Zero-range trimers of three nucleons of total spin and isospin 1/2

Three nucleons of total spin and isospin 1/2 are at rest in the continuum, with orbital angular momentum L = 0. Units are MeV and fm, with ħ²/2m = 20.74. The spin-singlet and spin-triplet pairs have zero-range s-wave forces, which act only while the third particle's wave number q is below Λ = 1.7. The scattering length is a₁ = −5, −10, −23.7, ∞, 20 or 6 for the first, with a₂ = 20. Enclose the trimers' energies E = −B.

Bounds and ranges are rounded outwards (lower ends down, upper ends up), with λ and each entry of Schur's maximum rounded up. Percentage excesses come from the printed bounds.

Counting levels. Below the dimer threshold, the number of levels under −B equals the number of eigenvalues above 1 of the Skorniakov–Ter-Martirosian kernel K(q, q′) on 0 < q < Λ (Birman–Schwinger). With k = ħ²/2m, a pair ij and its spectator l have kinetic energy κp² + νq², where κ = kᵢ + kⱼ and ν = kₗ + kᵢkⱼ/κ, and d(q) is the pair's inverse scattering amplitude. Passing a particle k from a pair κ to a pair κ′ contributes w/(π sin φ) times the Legendre function Q₀(z) = artanh(1/z), where sin φ = k/√(κκ′) and w counts the spin-weighted exchanges:
spin-singlet has κ = 41.48 and ν = 31.11, so d₁(q) = √(0.75q² + 0.02411B) − 1/a₁;
spin-triplet has κ = 41.48 and ν = 31.11, so d₂(q) = √(0.75q² + 0.02411B) − 1/a₂;
w = 1/2 and sin φ ≈ 0.5000 give K₁₁ ≈ 0.3183 Q₀[(41.48q² + 41.48q′² + B)/(41.48qq′)]/√(d₁(q) d₁(q′));
w = 3/2 and sin φ ≈ 0.5000 give K₁₂ ≈ 0.9549 Q₀[(41.48q² + 41.48q′² + B)/(41.48qq′)]/√(d₁(q) d₂(q′));
w = 1/2 and sin φ ≈ 0.5000 give K₂₂ ≈ 0.3183 Q₀[(41.48q² + 41.48q′² + B)/(41.48qq′)]/√(d₂(q) d₂(q′)).
K is symmetric. These decimals are rounded, and everything is calculated from the unrounded κ, ν and sin φ.

Scale invariance. At B = 1/a = 0 and without the cut-off, each block multiplies q^(is − 1/2) by 2w sinh(φs)/[s sin 2φ cosh(πs/2)]. At s = 0 these form the matrix [0.6046, 1.8138; 1.8138, 0.6046], whose top eigenvalue is at most λ = 2.419. It falls to 1 at s₀ ∈ [1.00623, 1.00624], so when every a is infinite there is an Efimov tower, with energy ratios tending to exp(2π/s₀) ≈ 515. Since Q₀ is positive and falls as B grows, Schur's test rules out levels below −B if d(q) ≥ λq√(ν/κ) for all q < Λ. Take a₁ = −23.7, where the threshold is at B ≈ 0.1037. The worst q is Λ, so B ≤ max of κ(λΛ√(ν/κ) + 1/a)² − νΛ², that is of 424 and 452.

Sharper tests. A trace of K² or K⁴ below 1 also excludes levels. For two-sided bounds, K is interpolated at n Gauss points on each of about 5 panels (more at shallower depths). Analyticity bounds the error in the Hilbert–Schmidt norm by a δ ∝ 3⁻ⁿ, and no eigenvalue moves by more. For the lowest level:
test | B ≥ | B ≤ | its excess over the best lower bound | time
Schur's test | – | 452 | 11307% | <0.01 s
tr K² < 1 | – | 6.38 | 61% | 0.06 s
tr K⁴ < 1 | – | 4.23 | 6.7% | 0.06 s
n = 7, δ ≈ 0.077 | 1.7 | 6.0 | 51% | 0.1 s
n = 10, δ ≈ 0.0029 | 3.90 | 4.03 | 1.7% | 0.1 s
n = 14, δ ≈ 3.5×10⁻⁵ | 3.9617 | 3.9634 | 0.022% | 0.1 s
n = 19, δ ≈ 1.4×10⁻⁷ | 3.962541 | 3.962557 | 0.00040% | 0.2 s
At that level K's largest eigenvalues in size are about 1.000, −0.499, 0.197, −0.098 and 0.038; all but the 1 are slack in the traces. The leading eigenvector is 49% spin-singlet and 51% spin-triplet. As the depth below threshold shrinks, the three highest eigenvalues rise (uncertified; the trace runs over all, unrounded):
depth | first | second | third | tr K²
400 | 0.0491 | 0.00022 | 1.2×10⁻⁶ | 0.003010
40 | 0.4018 | 0.0245 | 0.00166 | 0.2026
4 | 0.9916 | 0.1933 | 0.0371 | 1.277
0.4 | 1.439 | 0.4772 | 0.1447 | 2.892
0.04 | 1.722 | 0.7320 | 0.2677 | 4.412
0.0004 | 1.961 | 0.9394 | 0.3640 | 5.843
4×10⁻⁶ | 2.000 | 0.9682 | 0.3763 | 6.070

The spectrum, with n = 19 (14 for the last column) and up to five levels. Depths are measured from the threshold.
a₁ | threshold B | depths of the levels | any other is shallower than
−5 | 0.1037 | [2.382, 2.383] | 1×10⁻⁵
−10 | 0.1037 | [3.249, 3.250] | 1×10⁻⁵
−23.7 | 0.1037 | [3.858, 3.859] | 1×10⁻⁵
∞ | 0.1037 | [4.360, 4.361]; [0.001085, 0.001086] | 1×10⁻⁵
20 | 0.1037 | [5.023, 5.024]; [0.03848, 0.03849] | 1×10⁻⁵
6 | 1.152 | [5.848, 5.849] | 0.0001